Free energy of a lattice gas with plaquette interactions

Each site of the infinite square lattice is empty (0) or occupied (1). Every 2×2 block has Boltzmann weight 2 with no particle or just a diagonal pair; 1 with one particle, three particles or four particles; and is otherwise forbidden. Bound κ = lim Z^(1/N), where Z sums these weights on a rectangle of N sites with free boundaries. The free energy per site is −kT ln κ.

Bounds are rounded outwards (lower ones down, upper ones up), and the gaps between them come from the printed numbers.

Let λₙ and μₙ be the growth factors of Z per row on an open strip and on a cylinder, with rows of n sites. Building Z column by column instead uses a matrix S that is symmetric, because the weights are mirror symmetric. Rayleigh's principle for S, with half of a strip as trial vector, gives κ^(n−m) ≥ λₙ/λₘ for odd m < n, and tr Sⁿ gives κⁿ ≤ μₙ for even n (Calkin–Wilf).

Each growth factor is the top eigenvalue of a transfer matrix T. Rows equivalent under spatial symmetry form one class. Entry (i, j) sums the weights of all rows of class j that can follow one of class i. Rows that are forbidden, or that nothing can follow, are left out.

Strip of 1, on 0, 1: T = [1 1; 1 1], so λ₁ = 2.
Strip of 2, on 00, 01, 11: T = [2 2 0; 1 2 1; 0 2 1] has the characteristic factor x³ − 5x² + 4x + 2, so λ₂ ≈ 3.8136.
Cylinder of 2, joined both ways round, on 00, 01, 11: T = [4 2 0; 1 4 1; 0 2 1] has the characteristic factor x² − 6x + 2, so μ₂ = 3 + √7 ≈ 5.6458.
Strip of 3, on 000, 001, 010, 011, 101, 111: T = [4 4 1 0 1 0; 2 1 2 1 0 0; 1 4 0 0 4 1; 0 1 0 1 2 1; 1 0 4 4 0 1; 0 0 1 2 1 1] maps (53, 31, 45, 19, 41, 18) to (422, 246, 359, 150, 327, 142), so 142/18 ≤ λ₃ ≤ 359/45. Numerically, λ₃ ≈ 7.9550.
Cylinder of 3, on 000, 001, 011, 111: T = [8 6 0 0; 2 4 0 0; 0 0 4 1; 0 0 3 1], so μ₃ = 10.
Strip of 4, on 0000, 0001, 0010, 0011, 0101, 0110, 0111, 1001, 1011, 1111: T = [8 8 4 0 2 0 0 2 0 0; 4 2 5 2 2 0 0 0 1 0; 2 5 2 0 4 0 1 2 0 0; 0 2 0 0 2 1 1 1 0 0; 1 2 4 2 8 0 2 0 4 1; 0 0 0 2 0 0 0 0 4 1; 0 0 1 1 2 0 1 0 3 1; 2 0 4 2 0 0 0 0 0 0; 0 1 0 0 4 2 3 0 2 1; 0 0 0 0 2 1 2 0 2 1] maps (49, 29, 28, 9, 36, 5, 10, 13, 15, 8) to (834, 499, 479, 158, 613, 86, 172, 228, 251, 135), so 251/15 ≤ λ₄ ≤ 158/9. Numerically, λ₄ ≈ 17.080.
Cylinder of 4, on 0000, 0001, 0011, 0101, 0111, 1111: T = [16 16 0 2 0 0; 4 9 0 4 1 0; 0 0 2 0 0 0; 1 8 0 16 8 1; 0 1 0 4 5 1; 0 0 0 2 4 1] has the characteristic factor x⁵ − 47x⁴ + 658x³ − 2766x² + 3388x − 304, so μ₄ ≈ 24.584.
Cylinder of 6, on 000000, 000001, 000011, 000101, 000111, 001001, 001011, 001111, 010101, 010111, 011011, 011111, 111111: T = [64 96 0 24 0 12 0 0 2 0 0 0 0; 16 44 0 25 4 8 0 0 4 1 0 0 0; 0 0 8 0 0 0 10 2 0 0 0 0 0; 4 25 0 36 8 4 0 0 16 8 0 1 0; 0 4 0 8 4 1 0 0 4 4 1 1 0; 4 16 0 8 2 8 0 0 0 0 0 0 0; 0 0 5 0 0 0 12 3 0 0 0 0 0; 0 0 2 0 0 0 6 2 0 0 0 0 0; 1 12 0 48 12 0 0 0 64 48 0 12 1; 0 1 0 8 4 0 0 0 16 20 4 9 1; 0 0 0 0 2 0 0 0 0 8 8 8 1; 0 0 0 1 1 0 0 0 4 9 4 7 1; 0 0 0 0 0 0 0 0 2 6 3 6 1], so μ₆ ≈ 113.71.

Each eigenvalue lies between a Rayleigh quotient and the largest ratio (Tv)ᵢ/vᵢ of a positive vector (Collatz–Wielandt), and what follows uses those enclosures unrounded, or the exact values. The table skips some odd n, takes the best m, and gives the least gap so far in ln κ over the estimated entropy, Δ ≈ 0.31 per site.
n | m | κ ≥ | κ ≤ | gap/Δ | time
2 | 1 | 1.9068 | 2.3761 | 71% | <0.01 s
3 | 1 | 1.9943 | – | 57% | <0.01 s
4 | 3 | 2.1471 | 2.2268 | 12% | <0.01 s
5 | 3 | 2.1584 | – | 10% | <0.01 s
6 | 5 | 2.1785 | 2.2011 | 3.3% | <0.01 s
8 | 7 | 2.1837 | 2.1930 | 1.4% | <0.01 s
10 | 9 | 2.1850 | 2.1896 | 0.68% | <0.01 s
12 | 11 | 2.1855 | 2.1880 | 0.37% | 0.03 s
14 | 13 | 2.1858 | 2.1872 | 0.21% | 0.1 s
16 | 15 | 2.18596 | 2.18675 | 0.12% | 0.7 s

Parity matters here: μ₃^(1/3) = 2.154 is below κ. The trial vector may also weight the states 0, 1 along each side of the strip: (3, 1) lifts √(λ₃/λ₁) from 1.9943 to 2.1641, and (2, 1) lifts √(λ₅/λ₃) from 2.1584 to 2.1832.

Altogether 0.78205 ≤ ln κ ≤ 0.78242. With all weights raised to the powers 1 ∓ 0.05, μ₁₆ gives κ ≤ 2.13697 and κ ≤ 2.23938. As ln κ is convex in that power, chords to κ ≥ 2.18596 bound its slope, the mean log weight per site: 0.453 ≤ ⟨ln w⟩ ≤ 0.483. So the entropy has 0.299 ≤ ln κ − ⟨ln w⟩ ≤ 0.330.